Frustrating spins 5/2 on a ring of 5 with second-neighbour bonds

All 5 sites have spin s = 5/2. H = Σ J Sᵢ·Sⱼ over 10 bonds:
J = 4 on 1–3, 1–4, 2–4, 2–5
J = 1 on 1–5, 2–3
J = x on 1–2, 3–4, 3–5, 4–5
As x rises from 0, bound the first point x* at which the ground state's total spin changes.

Bounds are rounded outwards (lower ones down, upper ones up), and the intercepts and slopes of the states' lines are rounded up. Percentages come from the printed bounds.

Write H = A + xB. For x ≤ 0, Lieb–Mattis applies to the sublattices {1,2} and {3,4,5}, of spins 2×5/2 = 5 and 3×5/2 = 15/2, so S = 5/2. Let E be the lowest energy with S = 5/2, and F that of the other 12 sectors. Certified diagonalization (<0.1 s) gives, at x = 0:
S | multiplets | energy ≥ | slope ⟨B⟩ ≤
1/2 | 45 | −108.784 | 9.076
3/2 | 84 | −119.237 | 16.093
5/2 | 111 | −129.655 | 24.207
7/2 | 120 | −119.292 | 24.209
9/2 | 115 | −105.967 | 24.190
11/2 | 100 | −89.665 | 24.151
The 7 sectors left out have energy ≥ −70.356.

Split B into solvable pieces, with S(…) summing spins:
  0.5 S(3,4,5)² ≥ 0.5×(1/2)×(3/2) = 0.375
  S₁·S₂ ≥ −(5/2)×(5/2 + 1) = −8.75
Subtract the squares' s(s+1) terms, 1.5×8.75 = 13.125. So B ≥ 0.375 − 8.75 − 13.125 = −21.5. By Weyl, F ≥ −119.292 − 21.5x while E's state at x = 0 gives E ≤ −129.654 + 24.207x, so x* ≥ 10.362/45.707 ≥ 0.226.

E and F are concave, so they lie above their chords and below their states' lines ⟨A⟩ + x⟨B⟩. The spin holds while one of E's lines is under F's chords, and has changed once one of F's lines is under E's chords. A coarse scan first finds the spin changed at x = 1.5, so start there.
x = 1.5: E ≥ −95.148 with line −124.715 + 19.713x, and F ≥ −98.4 (S = 1/2) with line −102.484 + 2.724x.
  −129.654 + 24.207x minus F's chord is −10.362 at 0 and 5.0565 at 1.5, so x* ≥ 1.5×10.362/15.4185 ≥ 1.00.
  −102.484 + 2.724x minus E's chord is 27.171 at 0 and −3.25 at 1.5, so x* ≤ 1.5×27.171/30.421 ≤ 1.34.
x = 1.2: E ≥ −101.466 with line −127.933 + 22.057x, and F ≥ −101.338 (S = 3/2) with line −116.621 + 12.737x.
  [0, 1.2] is safe: at worst, at 1.2, −101.464 < −101.338.
  −127.933 + 22.057x minus F's chord is −0.1266 at 1.2 and 3.5525 at 1.5, so x* ≥ 1.2 + 0.3×0.1266/3.6791 ≥ 1.2103.
  −116.621 + 12.737x minus E's chord is 0.1294 at 1.2 and −2.3675 at 1.5, so x* ≤ 1.2 + 0.3×0.1294/2.4969 ≤ 1.2156.
x = 1.218: E ≥ −101.0698 with line −127.8251 + 21.9667x, and F ≥ −101.1095 (S = 3/2) with line −116.4733 + 12.6141x.
  −127.8251 + 21.9667x minus F's chord is −0.12706 at 1.2 and 0.0398406 at 1.218, so x* ≥ 1.2 + 0.018×0.12706/0.1669006 ≥ 1.2137.
  −116.4733 + 12.6141x minus E's chord is 0.12962 at 1.2 and −0.0395262 at 1.218, so x* ≤ 1.2 + 0.018×0.12962/0.1691462 ≤ 1.2138.

So 1.2137 ≤ x* ≤ 1.2138. The width is 0.0082% of the lower end, and Weyl's bound reached 19% of that end. To first order in x, S = 3/2 would cross at (−119.237 + 129.655)/(24.207 − 16.093) ≈ 1.28. Classical spins start to cant near 1.21. Further diagonalization finds a ground state with S = 3/2 at x = 1.22; S = 1/2 at x = 1.5, 2, 3, 5 and 10.